A ground-state bootstrap for a spin-½ chain with ZZZ, XX and Z terms

Each site n ∈ ℤ has a spin ½, with Pauli matrices Xₙ, Yₙ, Zₙ, and

H = Σₙ [−ZₙZₙ₊₁Zₙ₊₂ + 0.5 XₙXₙ₊₁ − 0.5 Zₙ].

Without a trial state, bound ⟨ZₙZₙ₊₂⟩ and the energy per site, e, in every translation-invariant ground state.

Bounds are rounded outwards (lower ones down, upper ones up). Widths and percentages come from the printed bounds.

A ground state is stationary and no local operator A can lower its energy, so ⟨[H, A]⟩ = 0 and ⟨A†[H, A]⟩ ≥ 0. Here

[H, Xₙ] = 2i(−0.5Yₙ − Zₙ₋₂Zₙ₋₁Yₙ − Zₙ₋₁YₙZₙ₊₁ − YₙZₙ₊₁Zₙ₊₂),
[H, Yₙ] = 2i(0.5Xₙ + 0.5Xₙ₋₁Zₙ + 0.5ZₙXₙ₊₁ + Zₙ₋₂Zₙ₋₁Xₙ + Zₙ₋₁XₙZₙ₊₁ + XₙZₙ₊₁Zₙ₊₂),
[H, Zₙ] = 2i(−0.5Xₙ₋₁Yₙ − 0.5YₙXₙ₊₁).

A semidefinite program over locally translation-invariant density matrices on four spins gives only ⟨ZₙZₙ₊₂⟩ ≥ −1. Each line adds one equation, or the real part of one inequality, rescaled and with its strings translated to the origin. It was picked for its gain and brevity, from up to 12 violated ones tried at that step. Its value at the previous optimum and the program's new bound follow.
- A = 2X₁X₂ + 2iX₁Y₂ + iY₁X₂: ⟨13Z₁ − 5X₁X₂ + 2Y₁Y₂ − 18Z₁Z₂ + 18Z₁Z₂Z₃ + 4Z₁Z₂Z₄ + 4Z₁Z₃Z₄ − 12Z₁Z₂Z₃Z₄⟩ ≥ 6 (was −12.00), and now ⟨ZₙZₙ₊₂⟩ ≥ −0.642.
- A = 3Z₁ + iY₁X₂: ⟨Z₁ − 10X₁X₂ − 3X₁X₃ + 2Z₁Z₂Z₃⟩ ≥ 3 (was 0.04), and now ⟨ZₙZₙ₊₂⟩ ≥ −0.638.
- A = Y₁Y₂ + 3Z₁Z₂: ⟨Z₁ − 10X₁X₂ + 6X₁X₃ + 2Z₁Z₂Z₃⟩ ≥ 0 (was −2.22), and now ⟨ZₙZₙ₊₂⟩ ≥ −0.636.
- A = X₁X₂ + iX₁Y₂ + iY₁X₂: ⟨5Z₁ − 2X₁X₂ + Y₁Y₂ − 6Z₁Z₂ + 6Z₁Z₂Z₃ + 2Z₁Z₂Z₄ + 2Z₁Z₃Z₄ − 4Z₁Z₂Z₃Z₄⟩ ≥ 2 (was 1.69), and now ⟨ZₙZₙ₊₂⟩ ≥ −0.616.

Starting afresh from ⟨ZₙZₙ₊₂⟩ ≤ 1:
- A = Z₁ + 2X₁X₂ + 2iY₁X₂: ⟨9Z₁ − 6X₁X₂ + Y₁Y₂ − 12Z₁Z₂ − 2X₁X₃ + X₁Z₂X₃ + 16Z₁Z₂Z₃ + 2Y₁Y₂Z₃Z₄ − 2Z₁Z₂X₃X₄ − 8Z₁Z₂Z₃Z₄⟩ ≥ 6 (was −8.00), and now ⟨ZₙZₙ₊₂⟩ ≤ 0.983.
- A = X₁X₂ + iY₁X₂ + Z₁Z₂: ⟨3Z₁ − 5X₁X₂ + Y₁Y₂ − 6Z₁Z₂ + X₁Z₂X₃ + 8Z₁Z₂Z₃ − 2X₁X₂Z₃Z₄ + 2Z₁Z₂Y₃Y₄ − 4Z₁Z₂Z₃Z₄⟩ ≥ 2 (was 1.58), and now ⟨ZₙZₙ₊₂⟩ ≤ 0.981.
- A = Y₁X₂: ⟨Z₁ + X₁X₂ − Y₁Y₂ + X₁Z₂X₃ − 2Y₁Y₂Z₃Z₄ + 2Z₁Z₂X₃X₄⟩ = 0 (was 0.41), and now ⟨ZₙZₙ₊₂⟩ ≤ 0.973.
- A = Y₂ − Z₁Y₂: ⟨Z₁ − 2X₁X₂ − 3Z₁Z₂ − 2Z₁Z₃ + Z₁X₂X₃ + 6Z₁Z₂Z₃ − 2Z₁Z₂Z₃Z₄⟩ ≥ 0 (was −0.08), and now ⟨ZₙZₙ₊₂⟩ ≤ 0.970.

Starting afresh from e ≤ 1.544:
- A = X₁X₂ + iX₁Y₂ − 2Y₁Y₂: ⟨10Z₁ − 5X₁X₂ − 9Z₁Z₂ + 2Z₁X₂X₃ + 12Z₁Z₂Z₃ + 4Z₁Z₂Z₄ + 4Z₁Z₃Z₄ − 6Z₁Z₂Z₃Z₄⟩ ≥ 3 (was −45.01), and now e ≤ 0.515.
- A = Y₁ + Y₁Z₂: ⟨Z₁ − 2X₁X₂ + 3Z₁Z₂ + 2Z₁Z₃ − X₁X₂Z₃ + 6Z₁Z₂Z₃ + 2Z₁Z₂Z₃Z₄⟩ ≥ 0 (was −5.64), and now e ≤ 0.162.
- A = 2Z₁ + iY₁X₂: ⟨Z₁ − 5X₁X₂ − 2X₁X₃ + 2Z₁Z₂Z₃⟩ ≥ 2 (was −4.81), and now e ≤ 0.001.

The state may be averaged over complex conjugation and over the Pauli strings that commute with H, which settles many equations. With the remaining ones that fit the window (for single strings A within it), and the inequalities of all A on k adjacent spins, the bounds are as follows. Widths are those of e, relative to the estimate |e| ≈ 1.54178 from the trial state below.

spins | k | equations | ⟨ZₙZₙ₊₂⟩ | e | width / |e| | time
3 | 1 | 0 | −0.911 to 1 | −1.667 to 0.059 | 112% | 0.04 s
4 | 2 | 2 | −0.449 to 0.964 | −1.544 to −0.184 | 88% | 0.09 s
5 | 3 | 12 | −0.346 to 0.947 | −1.543 to −0.531 | 66% | 0.6 s
6 | 3 | 56 | −0.329 to 0.945 | −1.54216 to −0.556 | 64% | 7 s

A matrix-product state of bond dimension 16 has ⟨ZₙZₙ₊₂⟩ = 0.9449 and proves e ≤ −1.54178. On six spins:

conditions | ⟨ZₙZₙ₊₂⟩
equations only | −0.789 to 0.945
equations, k = 1 | −0.775 to 0.945
equations, k = 2 | −0.401 to 0.945
equations, k = 3 | −0.329 to 0.945
e ≤ −1.54178 only | 0.931 to 0.954
equations, k = 3, e ≤ −1.54178 | 0.9420 to 0.9450

The interval from commutators, of width 1.274, is 55 times wider than the one from the trial energy, of width 0.023. On six spins positivity alone gives e ≥ −1.54216, and commutators add nothing to these digits. Without a trial state, the best bounds are −0.329 ≤ ⟨ZₙZₙ₊₂⟩ ≤ 0.945 and −1.54216 ≤ e ≤ −0.556. They come from the first table's row for six spins. The programs' certificates are not printed.